Four spin-½ bosons on Haldane's sphere at 2l = 4 with Coulomb repulsion, total spin 0

N = 4 spin-½ bosons share the 5 orbitals of one Landau level on a sphere, a finite shell with l = 2. That is the value 2l = (3/2) N − 2 of Halperin's singlet ν = 2/3 state. With n_m the number of pairs of angular momentum 2l − m (spin triplets for even m, singlets otherwise), and Haldane's pseudopotentials V_m as coefficients,
H = 1.0828 n₀ + 0.5732 n₁ + 0.4586 n₂ + 0.4115 n₃ + 0.3928 n₄.
These are the rounded values for 1/r (in units of e²/εℓ) in the n = 0 Landau level, with r the chord in magnetic lengths ℓ and radius √2. There is no neutralizing background. Bound the lowest energy E with total spin S = 0.

Bounds are rounded outwards (lower ones down, upper ones up), and the certificate's constant down. Gaps come from the printed numbers, and the shares of the excess are rounded to sum to 100%.

The 5 numbers n_m ≥ 0 sum to 6, of which S(S + 1)/2 + 3N(N − 2)/8 = 3 are triplets. Spread evenly over the pair states they give 4.060, the mean energy of all 50 states with S = S_z = 0. The best S = 0 vector in 29 occupation states (20 ms) gives E ≤ 3.025. Gaps to the upper bound are given as shares of the 1.035 gained below that mean.

Minimizing ⟨H⟩ over mean n_m, under conditions that every state obeys, bounds E from below. The rank-k density multipole has the square G_k = 4 + 2 Σ R_k(m) n_m ≥ 0, where the 6j symbol in R_k(m) = 5(−1)^m{2 2 4−m; 2 2 k} makes it a polynomial in x = (4 − m)(5 − m)/12 − 1: R₁ = x, R₂ = (12 x² + x − 4)/7. The spin density gives G′_k = 12 + 2 (Σ_triplet − 3 Σ_singlet) R_k n_m ≥ 0.
With G₁ alone, the minimum 2.998 has n₁ = 2.4, n₂ = 3 and n₃ = 0.6, where R₁ ≈ 0, −0.500, −0.833 and G₁ = 0.
Each row gives the bound, and the multipole that its minimum violates most (relative to its constant term), both from unrounded n_m.
conditions | E ≥ | gap | worst multipole | time
G_k, k ≤ 1 | 2.998 | 2.6% | all ≥ 0 | <1 ms
all G_k, G′_k | 2.998 | 2.6% | all ≥ 0 | <1 ms
Onsager's choice, subtracting the potential's own multipole expansion, gives 2.783 (gap 23%).

A rounded certificate for the full linear program subtracts
0.097 G₁ − 0.018 (triplets − 3)
from H, leaving the constant −0.4420 and pair energies ≥ 0.5731. So E ≥ 6·0.5731 − 0.4420 ≥ 2.996. The best trial state's excess of 0.029 over that sits, by unrounded values, in n₄ (93%) and n₂ (4%), with the other 3% in smaller terms. The unrounded certificate, which isn't printed, proves the stronger 2.998.

In all, 2.998 ≤ E ≤ 3.025, with the lower bound from the unrounded certificate.

The mean n_m at each optimum, and the structure factor from all the unrounded n_m (uncertified):
m | x | spread evenly | linear program | best trial
0 | 0.67 | 1.80 | 0 | 0.002
1 | 0 | 2.10 | 2.40 | 2.89
2 | −0.50 | 1.00 | 3.00 | 2.18
3 | −0.83 | 0.90 | 0.60 | 0.11
4 | −1.00 | 0.20 | 0 | 0.82
G_k/4 for k = 1, …, 4, linear program: 0, 0.14, 1.43, 1.14.
Best trial: 0.00, 0.38, 0.70, 1.58.

The same conditions, spin by spin:
S | E ≥ | E ≤
0 | 2.998 | 3.025
1 | 2.980 | 3.367
2 | 3.286 | 3.555
The ground state must have S = 0 or 1. A Zeeman term −B S_z forces S = 2 when B > 0.575, and can't when 0 ≤ B < 0.130.